Ground-state positivity for an Ising model with transverse fields on some sites on an open chain of four sites

Each site has a spin ½ with Pauli matrices X, Y, Z, and a string is a product of these. Without a trial state, bound ⟨O⟩ from below in every ground state, for
  (a) H = Z₁Z₂ + Z₂Z₃ + Z₃Z₄ − 4X₁ − 2X₃ − 2X₄
    O = −Z₃Z₄
  (b) H = Z₁Z₂ + 3Z₂Z₃ + Z₃Z₄ − X₃ − X₄
    O = X₄
  (c) H = −Z₁Z₂ − 2Z₂Z₃ − Z₃Z₄ − 2X₁ − 4X₂
    O = Z₂Z₃
  (d) H = −2Z₁Z₂ − Z₂Z₃ − 2Z₃Z₄ − X₁ − X₂
    O = X₂

Lower bounds are rounded down. Percentages come from the rounded numbers as printed.

(a) No operator A can lower a ground state's energy E₀, so ⟨A†[H, A]⟩ = ⟨A†(H − E₀)A⟩ ≥ 0. Write Re for the Hermitian part. Squares have nonnegative means in any state. A commutator with H has mean 0 in any eigenstate. Take
  A₁ = 7Y₄ + 2iZ₃X₄ + 7iZ₄
    [H, A₁] = −14iZ₃X₄ − 32Y₄ − 8Y₃X₄ − 28iZ₄
    Re(A₁†[H, A₁]) = −448 − 162Z₃Z₄ + 16X₃ + 420X₄ − 56Y₃Y₄
  A₂ = 5 − 5X₄ + iY₃Z₄
    A₂†A₂ = 51 − 50X₄ − 10Y₃Y₄
  i[H, Z₃Y₄]/2 = X₄ − 2Y₃Y₄ + 2Z₃Z₄, whose mean is 0
Let W = Re(A₁†[H, A₁]) + 7A₂†A₂ − 63(i[H, Z₃Y₄]/2), and compare it with O term by term:
operator | coefficient in W | in 288·O
Z₃Z₄ | −162 − 63·2 = −288 | −288
X₃ | 16 | 0
X₄ | 420 + 7·(−50) − 63 = 7 | 0
Y₃Y₄ | −56 + 7·(−10) − 63·(−2) = 0 | 0
1 | −448 + 7·51 = −91 | 0
So 288·O = W + 91 − 16X₃ − 7X₄. As ⟨W⟩ ≥ 0 and no string's mean exceeds 1 in size, ⟨O⟩ ≥ (91 − 16 − 7)/288 = 17/72 ≥ 0.2361.

Numerically (uncertified) the least mean is 0.278, of which the bound proves 85%.

(b) Take
  A₁ = 4Z₄ − 3iY₄
    [H, A₁] = −6Z₃X₄ + 8iY₄ − 6Z₄
    Re(A₁†[H, A₁]) = −48 − 18Z₃Z₄ + 50X₄
  A₂ = 2 + 3Z₃Z₄ − 2iZ₃Y₄
    A₂†A₂ = 17 + 12Z₃Z₄ − 12X₄
Let W = 2Re(A₁†[H, A₁]) + 3A₂†A₂:
operator | in W | in 64·O
X₄ | 2·50 + 3·(−12) = 64 | 64
Z₃Z₄ | 2·(−18) + 3·12 = 0 | 0
1 | 2·(−48) + 3·17 = −45 | 0
So 64·O = W + 45. As ⟨W⟩ ≥ 0, ⟨O⟩ ≥ 45/64 ≥ 0.7031.

Numerically the least mean is 0.724, of which the bound proves 97%.

(c) Take
  A₁ = Y₂ + iZ₂
    [H, A₁] = 2iZ₁X₂ + 4iX₂Z₃ − 8iZ₂ − 8Y₂
    Re(A₁†[H, A₁]) = −16 + 16X₂ + 2Z₁Z₂ + 4Z₂Z₃
  A₂ = 2 − 5Z₁Z₂ − 3X₂ − 6iY₂Z₃
    A₂†A₂ = 74 − 20Z₁Z₂ − 12X₂ + 60Z₁X₂Z₃ − 36Z₂Z₃
  i[H, Y₂Z₃]/2 = −Z₁X₂Z₃ − 2X₂ + 4Z₂Z₃, whose mean is 0
Let W = 10Re(A₁†[H, A₁]) + A₂†A₂ + 71(i[H, Y₂Z₃]/2):
operator | in W | in 288·O
Z₂Z₃ | 10·4 − 36 + 71·4 = 288 | 288
X₂ | 10·16 − 12 + 71·(−2) = 6 | 0
Z₁Z₂ | 10·2 − 20 = 0 | 0
Z₁X₂Z₃ | 60 + 71·(−1) = −11 | 0
1 | 10·(−16) + 74 = −86 | 0
So 288·O = W + 86 − 6X₂ + 11Z₁X₂Z₃. Thus ⟨O⟩ ≥ (86 − 6 − 11)/288 = 23/96 ≥ 0.2395.

Numerically the least mean is 0.470, of which the bound proves 51%.

(d) Take
  A₁ = 3Z₂ − iY₂
    [H, A₁] = 4Z₁X₂ + 2X₂Z₃ + 6iY₂ − 2Z₂
    Re(A₁†[H, A₁]) = −12 + 4Z₁Z₂ + 2Z₂Z₃ + 20X₂
  A₂ = 5Y₂ + 2iZ₂ − 3iZ₁X₂ − 2iX₂Z₃
    A₂†A₂ = 42 − 20X₂ − 30Z₁Z₂ − 20Z₂Z₃ + 12Z₁Z₃
Let W = 10Re(A₁†[H, A₁]) + A₂†A₂:
operator | in W | in 180·O
X₂ | 10·20 − 20 = 180 | 180
Z₁Z₂ | 10·4 − 30 = 10 | 0
Z₂Z₃ | 10·2 − 20 = 0 | 0
Z₁Z₃ | 12 | 0
1 | 10·(−12) + 42 = −78 | 0
So 180·O = W + 78 − 10Z₁Z₂ − 12Z₁Z₃. Thus ⟨O⟩ ≥ (78 − 10 − 12)/180 = 14/45 ≥ 0.3111.

Numerically the least mean is 0.408, of which the bound proves 76%.